The band edge of a layered potential

(a) A particle on the line has H = −d²/dx² + V (ħ²/2m = 1). V is periodic, and each period has layers of widths w = (1/4, 1/2, 1/4, 1/2) and heights h = (0, 2, 8, 2). Enclose the bottom E₀ of the spectrum.
(b) As in (a), with h = (0, 6, 8, 2).

Bounds are rounded outwards (lower ones down, upper ones up), the free gap is rounded down, and the rank-one test's sum is rounded up. Percentages come from the rounded numbers as printed.

(a) The bottom belongs to a periodic function, and H ≥ V + W′ − W² for any W. The mean of V is μ = (1 + 2 + 1)/(3/2) = 8/3, an upper bound. With W′ = μ − V, W passes the interfaces at 0, 2/3, 1, −1/3, 0 plus a constant, so centring it gives E₀ ≥ 8/3 − (2/3)² = 20/9 > 2.2222.

On one period −d²/dx² ≥ Δ(1 − |1⟩⟨1|), with Δ ≤ 4π²/(Σw)², the free gap, and |1⟩ the normalized constant. By Cauchy–Schwarz, H ≥ E if E < Δ and Σw/(h + Δ − E) ≤ Σw/Δ. Here 16π²/9 > 17 = Δ, and E = 47/20 passes the rank-one test: 5/293 + 10/333 + 5/453 + 10/333 ≤ 0.088163 ≤ 3/34. So E₀ ≥ 47/20 = 2.35.

For an upper bound let g be periodic with mean zero and g″ = V − μ, so that ∫Vg = −∫g′². At depth t in each layer, the first-order correction is
  g = 17/144 + t/3 − 4t²/3: ∫g′² = 1/108, ∫g² = 67/15360
  g = 17/144 − t/3 − t²/3: ∫g′² = 7/54, ∫g² = 61/23040
  g = −19/144 − 2t/3 + 8t²/3: ∫g′² = 1/27, ∫g² = 887/138240
  g = −19/144 + 2t/3 − t²/3: ∫g′² = 7/54, ∫g² = 61/23040
In all ∫g′² = 11/36, ∫g² = 1111/69120 and ∫(V − μ)g² = 247/12960. So 1 + g gives E₀ ≤ 8/3 + (−11/36 + 247/12960)/(3/2 + 1111/69120) < 2.4777.

So 2.3500 ≤ E₀ ≤ 2.4777, a gap of 67% of the depth below V's mean (0.190). Numerically (uncertified) E₀ ≈ 2.47625. On the same scale the lower bounds 2.2222 and 2.3500 miss it by 134% and 66%, and the upper bounds 2.6667 and 2.4777 by 100% and 0.76%.

(b) The mean of V is μ = (3 + 2 + 1)/(3/2) = 4, an upper bound. With W′ = μ − V, W passes the interfaces at 0, 1, 0, −1, 0 plus a constant, so centring it gives E₀ ≥ 4 − 1² = 3.

Here 16π²/9 > 17 = Δ, and E = 88/25 passes the rank-one test: 25/1348 + 25/974 + 25/2148 + 25/774 ≤ 0.088152 ≤ 3/34. So E₀ ≥ 88/25 = 3.52.

At depth t in each layer, the first-order correction is
  g = 3/16 − 2t²: ∫g′² = 1/12, ∫g² = 29/5120
  g = 1/16 − t + t²: ∫g′² = 1/6, ∫g² = 21/2560
  g = 2t² − 3/16: ∫g′² = 1/12, ∫g² = 29/5120
  g = −1/16 + t − t²: ∫g′² = 1/6, ∫g² = 21/2560
In all ∫g′² = 1/2, ∫g² = 71/2560 and ∫(V − μ)g² = 0. So 1 + g gives E₀ ≤ 4 + (−1/2)/(3/2 + 71/2560) = 14364/3911 < 3.67272.

So 3.52000 ≤ E₀ ≤ 3.67272, a gap of 47% of the depth below V's mean (0.328). Numerically (uncertified) E₀ ≈ 3.672069. On the same scale the lower bounds 3.00000 and 3.52000 miss it by 205% and 46%, and the upper bounds 4.00000 and 3.67272 by 100% and 0.20%.